Lehmann's bounds on three ¹A₁ levels of two electrons on charges 1, 3/2, 1 and 1 (centred triangle, R = 2 bohr)

Two electrons move in the continuum around fixed point charges: X(2), X(3) and X(4) form an equilateral triangle, at a distance R from X(1) at its centre, where R = 2. In atomic units Ĥ = h₁ + h₂ + 1/r₁₂, with h = −∇²/2 − 1/r_X(1) − (3/2)/r_X(2) − 1/r_X(3) − 1/r_X(4). Energies omit the Coulomb energy among the centres, 2·1/2 + (3/2)/2 + 1/3.464 + 2·(3/2)/3.464 ≈ 2.905. The point group is C2v, with X(1) at (0, 0, −0.22), X(2) at (0, 0, 1.78), X(3) at (0, 1.73, −1.22) and X(4) at (0, −1.73, −1.22). In the sector ¹A₁ (totally symmetric), the levels are E₀ ≤ E₁ ≤ …, with each multiplet counted once. Enclose the lowest few together.

Energy bounds are rounded outwards (lower ones and ρ down, upper ones up), and certified gaps are rounded up. Heights above E₀ and their percentages come from the printed bounds.

The states of h below −0.479 are counted by the eigenvalues above 1 of its Birman–Schwinger kernel. Expanding that in 1540 Sturmians, with a bound on the rest, shows that eigenvalue number 29 is at most 0.98, so there are only 28: 12×a₁ + 7×b₂ + 6×b₁ + 3×a₂. Gaussian orbitals |i⟩ approximate those, and 4×a₁ + 2×b₂ + b₁ + a₂ more allow for correlation. Bounds on their residuals prove h ≥ Σ eᵢ|i⟩⟨i| − 0.479(1 − P), where P projects on all 36. These are the main ones used below, with their radius about the centre of charge, their mean inverse distance from each kind of centre (which shows where they sit) and their e:

orbital | √⟨r²⟩ | ⟨1/r_X(1)⟩ | ⟨1/r_X(2)⟩ | ⟨1/r_X(3)⟩ | e
1a₁ | 1.63 | 0.86 | 1.04 | 0.40 | −2.3573
2a₁ | 1.91 | 0.77 | 0.93 | 0.49 | −1.9689
3a₁ | 2.48 | 0.73 | 0.44 | 0.59 | −1.3626
4a₁ | 2.9 | 0.45 | 0.41 | 0.40 | −1.0782
5a₁ | 3.4 | 0.36 | 0.38 | 0.35 | −0.9551

Without repulsion a configuration has its bare energy, the sum of its e. A state with an electron outside P is only known to lie above −2.3573 − 0.479 = −2.8363, a ceiling on every bound from these orbitals. Bazley's projection restores part of the repulsion: by Cauchy–Schwarz, 1/r₁₂ is at least the operator that is (Q r₁₂ Q)⁻¹ on a set Q of configurations and 0 elsewhere, so that replacement lowers every level.

Alone in Q, a configuration is lifted by 1/⟨r₁₂⟩, which is less than its true ⟨1/r₁₂⟩, while the others stay at their bare energies. The lowest few are:

sector | configuration | bare | ⟨r₁₂⟩ | bare + 1/⟨r₁₂⟩ | ⟨1/r₁₂⟩
¹A₁ | (1a₁)² | −2.3573 − 2.3573 = −4.7146 | 1.845 | −4.17 | 0.727
¹A₁ | 1a₁ 2a₁ | −2.3573 − 1.9689 = −4.3262 | 1.699 | −3.74 | 0.824
¹A₁ | (2a₁)² | −1.9689 − 1.9689 = −3.9378 | 2.409 | −3.52 | 0.596
¹A₁ | 1a₁ 3a₁ | −2.3573 − 1.3626 = −3.7199 | 2.798 | −3.36 | 0.546
¹A₁ | 1a₁ 4a₁ | −2.3573 − 1.0782 = −3.4355 | 3.100 | −3.11 | 0.417
¹A₁ | 2a₁ 3a₁ | −1.9689 − 1.3626 = −3.3315 | 2.639 | −2.95 | 0.546
¹A₁ | 1a₁ 5a₁ | −2.3573 − 0.9551 = −3.3124 | 3.422 | −3.02 | 0.368

That projection supplies a ρ ≤ Eₙ. Take the lowest n Ritz functions ψ of K correlated Gaussians, with upper bounds λ and residuals r = (Ĥ − λ)ψ. If their matrix of (Ĥ − x)(Ĥ − ρ) has k negative eigenvalues, then at least k levels lie between x and ρ, so Eₙ₋ₖ > x. That is Lehmann's bound. Even with half its kinetic energy, h is certified to stay above −3.9. So with T the electrons' kinetic energy and any s > 0, Ĥ + c ≥ (T + s)/2 for c = 7.8 + s/2. Dividing the product by Ĥ + c gives a weighted bound, in which (ρ + c)μ takes the place of ‖r‖² when x is near λ, for a certified μ ≥ 2⟨r|(T + s)⁻¹|r⟩. For comparison, "one by one" estimates the gap from applying that to single functions from the top down, each taking as its ρ the better of the result for the level above and Bazley's bound on it.

¹A₁ has 16·17/2 (a₁⊗a₁) + 9·10/2 (b₂⊗b₂) + 7·8/2 (b₁⊗b₁) + 4·5/2 (a₂⊗a₂) = 219 configurations. With Q made from the lowest orbitals:

orbitals | size of Q | E₀ ≥ | E₁ ≥ | E₂ ≥ | E₃ ≥
1 | 1 | −4.3262 | −4.1726 | −3.9378 | −3.7199
2 | 3 | −4.1657 | −3.7199 | −3.7138 | −3.4726
3 | 4 | −4.1634 | −3.7199 | −3.7100 | −3.4708
4 | 7 | −4.1513 | −3.7101 | −3.4706 | −3.4355
6 | 10 | −4.1480 | −3.7089 | −3.4688 | −3.4355
9 | 21 | −4.1444 | −3.6985 | −3.4643 | −3.2731
13 | 38 | −4.1416 | −3.6905 | −3.4569 | −3.2665
28 | 133 | −4.1380 | −3.6842 | −3.4519 | −3.2592
32 | 183 | −4.1334 | −3.6756 | −3.4430 | −3.2401
36 | 219 | −4.1274 | −3.6646 | −3.4361 | −3.2379

Take n = 3, ρ = −3.238, s = 2 and c = 8.8. In brackets is each Ritz value's gap to its weighted lower bound, with both rounded outwards:

K | λ₀ | λ₁ | λ₂ | seconds
6 | −4.029 (3.568) | −3.517 (1.923) | −3.288 (1.501) | 0.5
12 | −4.074 (1.108) | −3.589 (0.945) | −3.369 (0.980) | 0.8
24 | −4.098 (0.106) | −3.615 (0.579) | −3.394 (0.540) | 1.9
48 | −4.104 (0.028) | −3.626 (0.076) | −3.406 (0.197) | 5.1
96 | −4.1056 (0.0044) | −3.628 (0.015) | −3.409 (0.032) | 16
192 | −4.10589 (0.00061) | −3.6288 (0.0021) | −3.4098 (0.0050) | 56

At K = 192, the certified gaps compare with the estimates from the matrix's diagonal alone:

level | ‖r‖²/(ρ − λ) | unweighted gap | μ(ρ + c)/(ρ − λ) | weighted gap | one by one
E₀ | 0.109/0.86789 ≈ 0.13 | 0.15 | 9.31×10⁻⁵·5.562/0.86789 ≈ 0.00060 | 0.00061 | 0.0010
E₁ | 0.101/0.3908 ≈ 0.26 | 0.49 | 0.000142·5.562/0.3908 ≈ 0.0020 | 0.0021 | 0.0036
E₂ | 0.117/0.1718 ≈ 0.68 | 0.44 | 0.000152·5.562/0.1718 ≈ 0.0049 | 0.0050 | 0.0049

level | leading configurations (uncertified) | best enclosure | height above E₀
E₀ | (1a₁)² 87% | [−4.10650, −4.10589] | —
E₁ | 1a₁ 2a₁ 78%, 1a₁ 3a₁ 8% | [−3.6309, −3.6288] | [0.47499, 0.47770] (±0.28%)
E₂ | (2a₁)² 73%, 1a₁ 3a₁ 7% | [−3.4148, −3.4098] | [0.69109, 0.69670] (±0.40%)